Quantum free energy of scalar vibrations on the trilayer square lattice with two types of bond at T = 1/2

The infinite trilayer square lattice has sites A, B and C in each cell (r₁,r₂). With a bare letter meaning cell 0, the bonds of type 1 are the translates of A–A(1,0), A–A(0,1), B–B(1,0), B–B(0,1), C–C(1,0) and C–C(0,1); those of type 2 are the translates of A–B and B–C. Each site has one displacement u, with mass 4 on A, C and 1 on B. Bonds have energy ½κ(u − u′)², with κ = 3 on type 1 and 1 on type 2. With ħ and Boltzmann's constant 1, bound W, the excess of the quantum over the classical free energy per mode.

Bounds are rounded outwards (lower ones down, upper ones up), and the gaps between them come from the printed numbers.

W is the mean of g = T ln(sinh y/y), y = √x, over the eigenvalues x = ω² of D, the matrix of force constants with each row divided by the mass of its site. As a sum of T ln(1 + x/ν²) over Matsubara frequencies ν, g(x) has derivatives of alternating sign. The absolute entries of D map the site weights (1, 4, 1) to (29/4, 106, 29/4), at most 53/2 times as much, so x ≤ 53/2.

Each of the two sites A and C has four springs of 3 to mass 4 and one spring of 1 to mass 1, so Dᵢᵢ = 13/4 and (D²)ᵢᵢ = (13/4)² + 4×9/16 + 1/4 = 209/16.
Site B has four springs of 3 to mass 1 and two springs of 1 to mass 4, so Dᵢᵢ = 14 and (D²)ᵢᵢ = 14² + 4×9 + 2×1/4 = 465/2.

For k = 0, 1, …, the moments mₖ = ⟨xᵏ⟩ begin 1, 41/6, 2069/24, 140621/96, 10854173/384, 894124061/1536. The means of (53/2 − x)xᵏ begin 59/3, 759/8, 26231/32, 1350551/128, 85472759/512.

A Gauss, Radau or Lobatto rule replaces the spectrum by a few weighted nodes with the same moments up to order K, fixing none, one or both ends of x's range as nodes. The others are the roots of a polynomial that is orthogonal under the weight which vanishes at those ends. The rule integrates a Hermite interpolant of g, whose remainder has one sign, so rules with a node at 0 give lower bounds and the others upper bounds.
K = 1: Lobatto gives (118/159) g(0) + (41/159) g(53/2), so W ≥ 0.363.
   Gauss gives g(41/6), so W ≤ 0.478.
K = 2: Radau gives 0.4584 g(0) + 0.5416 g(2069/164), so W ≥ 0.430.
   Radau gives 0.9073 g(2277/472) + 0.09269 g(53/2) ≈ 0.319 + 0.131, so W ≤ 0.450.
K = 3: Lobatto gives 0.3278 g(0) + 0.6148 g(8.640) + 0.05740 g(53/2) ≈ 0 + 0.3582 + 0.0808, so W ≥ 0.4390.
   Gauss, from the roots of 2276x² − 50441x + 148470, gives 0.77995 g(3.4944) + 0.220052 g(18.6677) ≈ 0.20533 + 0.23808, so W ≤ 0.4435.
K = 4: Radau, from the roots of 141400x² − 3668482x + 15970347, gives 0.1936 g(0) + 0.64699 g(5.5337) + 0.159384 g(20.4103) ≈ 0 + 0.257086 + 0.184606, so W ≥ 0.44169.
   Radau, from the roots of 420620x² − 7664387x + 19442472, gives 0.7155866 g(3.045865) + 0.25460488 g(15.17578) + 0.029808548 g(53/2) ≈ 0.16610 + 0.23452 + 0.04197, so W ≤ 0.44259.

Gaps are relative to the last row's midpoint, W ≈ 0.442, and K = 9 is skipped.
K | W ≥ | W ≤ | gap/W
5 | 0.44210 | 0.44233 | 0.052%
6 | 0.442207 | 0.442268 | 0.014%
7 | 0.442226 | 0.442244 | 0.0041%
8 | 0.4422338 | 0.4422384 | 0.0010%
10 | 0.44223616 | 0.44223651 | 7.9×10⁻⁵%
These rules and 20 exact moments took 0.08 s. The Wigner–Kirkwood series begins with about 0.56944 − 0.23947 + 0.25834 − 0.37389 ≈ 0.2144, with growing terms from the second on. At K = 8, knowing only x ≤ 53 gives W ≤ 0.4422406, and having no ceiling W ≤ 0.4422431, which multiply the gap by 1.5 and 2.0.

Doubling the mass of every C changes the moments to 1, 151/24, 5307/64, 2221105/1536, 345624445/12288, …, and K = 10 then gives 0.40395977 ≤ W′ ≤ 0.40396016. The reduced isotopic partition-function ratio r per C has ln r = 3(W − W′)/T, so 0.2296560 ≤ ln r ≤ 0.2296605, where Bigeleisen and Mayer's first-order formula gives 0.271.